Quantum bond vibrations in a C₁₆H₁₂⁻ skeleton with one four-membered ring and two six-membered rings

In a Su–Schrieffer–Heeger model without Coulomb terms, 17 π electrons in all, each of spin ½, move on 16 carbon atoms, bonded along 1–2–3–4–5–6–7–8–9–10–11–6, 5–16–7, 9–15–14–13–12–10. The one-electron matrix h has −t on each of the 18 bonds, and each t is the coordinate of its own untruncated oscillator, with the potential (t − 1)²/κ and the quantum ω. In units of an unstrained bond's hopping, κ = 0.8 and ω = 0.1. Enclose the ground energy E, counted from the free oscillators' zero-point energy.

Bounds are rounded outwards (lower ones down, upper ones up), and both terms of a bond's energy are rounded so as to lower it. The tables' gaps come from the printed numbers.

At t = 1, det(x + h) = x¹⁶ − 18x¹⁴ + 126x¹² − 443x¹⁰ + 843x⁸ − 866x⁶ + 446x⁴ − 95x² + 4. The occupied Hückel levels are −2.501, −2.083, −1.649, −1.338, −1.283, −0.867, −0.669, −0.234, 0.234, the last singly, which before rounding give −21.012. A Lewis structure that doubles 1–2, 3–4, 5–16, 6–11, 7–8, 9–15, 10–12, at t = 1.8, gives E ≤ −7·2.8 = −19.6.

At any geometry the electrons' energy is at least −tr|X| + μ, with X = h − μ, and tr|X| ≤ tr(A + XA⁻¹X)/2 for every matrix A > 0. That is quadratic in the t's, so H lies above a set of softened harmonic oscillators. For μ = 0 and a diagonal A, each atom adds −A/2. A bond gains −ct², with c the mean of 1/A on its two atoms, and its ground energy is −c/(1 − κc) + (ω/2)(√(1 − κc) − 1).
A = 2.3, as in McClelland's bound, gives E ≥ −16·1.15 − 18(0.6667 + 0.0097) = −30.5752. Better, take A = 1.7 on the one atom with one bond, 2.2 on the ten atoms with two bonds and 2.6 on the five atoms with three bonds:
one bond of type 1–2: c = 195/374, 1 − κc = 109/187, energy −0.8945 − 0.0119
five bonds of type 2–2: c = 5/11, 1 − κc = 7/11, energy −0.7143 − 0.0102
nine bonds of type 2–3: c = 60/143, 1 − κc = 95/143, energy −0.6316 − 0.0093
three bonds of type 3–3: c = 5/13, 1 − κc = 9/13, energy −0.5556 − 0.0084
So E ≥ −(1·1.7 + 10·2.2 + 5·2.6)/2 − 1·0.9064 − 5·0.7245 − 9·0.6409 − 3·0.564 = −30.339.

From above, relaxing the bonds to t = 1 + κp, with p the bond order, moves the levels to −3.56, −3.02, −2.49, −2.01, −1.90, −1.35, −1.12, −0.45, 0.45, at an elastic cost of 5.189. From the unrounded levels, that determinant gives E ≤ −26.159, and mixing in states with one phonon and one electron–hole pair gives E ≤ −26.228 (30 ms). The tables give upper minus lower bound relative to the upper bound's gain over Hückel, here 5.216. The choice A = |X|, with μ at the Fermi level, makes the inequality exact at one geometry, but here μ lies on the half-filled level, so |X| is singular. The first two rows are worked above, and the last bound is a separate certificate with a full matrix A.
A | E ≥ | gap
a number | −30.5752 | 83%
by number of bonds | −30.339 | 79%
optimized (90 ms) | −26.682 | 8.7%

The optimized A leaves frequencies of 0.13 to 0.84 times ω. Against the determinant it loses 0.523, 38% of that in the potential's minimum and 62% in zero-point energy, while the phonon admixture gains 0.069. Uncertified:
bonds | relaxed t | mean t in the lower bound
1–2 | 1.70 | 1.70
2–3 | 1.37 | 1.36
3–4 | 1.58 | 1.59
4–5 | 1.44 | 1.42
5–6 | 1.23 | 1.24
5–16 | 1.48 | 1.46
6–7 | 1.30 | 1.30
6–11 | 1.63 | 1.60
7–8 | 1.55 | 1.54
7–16 | 1.36 | 1.36
8–9 | 1.42 | 1.42
9–10 | 1.42 | 1.41
9–15 | 1.44 | 1.44
10–11 | 1.38 | 1.39
10–12 | 1.46 | 1.45
12–13 | 1.58 | 1.57
13–14 | 1.47 | 1.46
14–15 | 1.59 | 1.58

one change | range of relaxed t | E ≥, optimized A | E ≤ | gap
ω = 0.03 | as above | −26.448 | −26.180 | 5.2%
ω = 0.3 | as above | −27.288 | −26.345 | 18%
ω = 0.5 | as above | −27.830 | −26.443 | 26%
ω = 1 | as above | −29.052 | −26.635 | 43%
κ = 0.1 | 1.03 to 1.08 | −21.765 | −21.662 | 16%
κ = 0.2 | 1.06 to 1.17 | −22.475 | −22.313 | 12%
κ = 0.3 | 1.10 to 1.25 | −23.179 | −22.965 | 11%
κ = 1.2 | 1.33 to 2.07 | −29.511 | −28.852 | 8.4%
κ = 1.5 | 1.40 to 2.36 | −31.653 | −30.830 | 8.4%